A two-electron GaAs quantum dot in a magnetic field

Two electrons move in a continuous plane with ħω₀ = 1 meV of parabolic confinement and a perpendicular field of 0.3 T. GaAs is modelled by one band with m* = 0.067, dielectric constant 12.4 and |g*| = 0.44, taking 1 hartree = 27211.4 meV and μ_B = 0.057884 meV/T as exact. Is the ground state a singlet or a triplet?

Bounds on ε, on energies and on the fields at which levels change order are rounded outwards (lower ones down, upper ones up). Percentages come from the printed bounds.

In meV, ½ħω_c = 0.057884 × 0.3/0.067 = 0.259182, ħω = √(1² + 0.259182²) = 1.03304, and the effective hartree is 27211.4 × 0.067/12.4² = 11.8572. So the relative motion is p² + r²/4 + λ/r with λ = √(11.8572/1.03304) = 3.38791. If λ/r raises its lowest level of angular momentum m by ε, the energy is 1.03304(2 + m + ε) − 0.259182m, less 0.44 × 0.057884 × 0.3 = 0.0076407 for the triplets of odd m. Only m ≥ 0 can win.

In the free state, Bazley gives ε ≥ min(λ/⟨r⟩, 2), and first order ε ≤ λ⟨r⟩/(2m + 1). The tangent 1/r ≥ 3/2a − r²/2a³ leaves an oscillator.
m | ⟨r⟩ | Bazley | a | tangent | first order
0 | √(π/2) | 2.000 | 2.1 | 2.4199 + 1(√0.2683 − 1), so 1.937 | 4.247
1 | (3/2)√(π/2) | 1.802 | 2.4 | 2.1174 + 2(√0.5099 − 1), so 1.545 | 2.124
2 | (15/8)√(π/2) | 1.441 | 2.7 | 1.8822 + 3(√0.6558 − 1), so 1.311 | 1.593

Now let f be that state times n powers of r. Rayleigh–Ritz gives upper bounds, and the inner projection λ/r ≥ λ|g⟩⟨g|r|g⟩⁻¹⟨g|, on the functions g = (free Hamiltonian − energy)f, gives lower ones.
m | at λ = 0 | simple bounds | n = 8
0 | 2.066 | [4.132, 6.454] | [4.67966, 4.67967]
1 | 2.832 | [4.693, 5.027] | [4.72640, 4.72641]
2 | 3.614 | [5.102, 5.260] | [5.14312, 5.14313]
The tangent at a = 3 puts m = 3 above 5.574 even with the Zeeman term, and rises by about 0.63 for each further m. So the ground state is the m = 0 singlet, with the m = 1 triplet 0.04673 to 0.04675 meV higher. Of the listed m, the simple bounds would leave m = 0 and 1 open.

The first five m have these energies at other fields, where a higher m may lie lower.
B (T) | ħω | λ | m = 0 | m = 1 | m = 2 | m = 3 | m = 4
0 | √(1 + 0²) = 1.000 | 3.443 | [4.559, 4.560] | [4.859, 4.860] | [5.503, 5.504] | [6.288, 6.289] | [7.143, 7.144]
0.075 | √(1 + 0.06480²) = 1.002 | 3.440 | [4.567, 4.568] | [4.801, 4.802] | [5.383, 5.384] | [6.104, 6.105] | [6.897, 6.898]
0.15 | √(1 + 0.12959²) = 1.0084 | 3.429 | [4.590, 4.591] | [4.760, 4.761] | [5.283, 5.284] | [5.943, 5.944] | [6.680, 6.681]
0.45 | √(1 + 0.3888²) = 1.073 | 3.324 | [4.823, 4.824] | [4.753, 4.754] | [5.074, 5.075] | [5.523, 5.524] | [6.067, 6.068]
0.6 | √(1 + 0.5184²) = 1.126 | 3.245 | [5.015, 5.016] | [4.833, 4.834] | [5.070, 5.071] | [5.432, 5.433] | [5.900, 5.901]
0.9 | √(1 + 0.77755²) = 1.2667 | 3.060 | [5.511, 5.512] | [5.122, 5.123] | [5.216, 5.217] | [5.435, 5.436] | [5.781, 5.782]

These selected pairs of levels provably change order:
m | n | between (T) | width/upper end | time
0 and 1 | 2 | 0.23 and 0.97 | 76% | 0.37 s
0 and 1 | 3 | 0.3581 and 0.3600 | 0.53% | 0.27 s
0 and 1 | 4 | 0.35887 and 0.35889 | 0.0056% | 0.25 s
1 and 3 | 8 | 1.33083 and 1.33084 | 0.00075% | 0.25 s
1 and 2 | 8 | 1.14076 and 1.14077 | 0.00088% | 0.22 s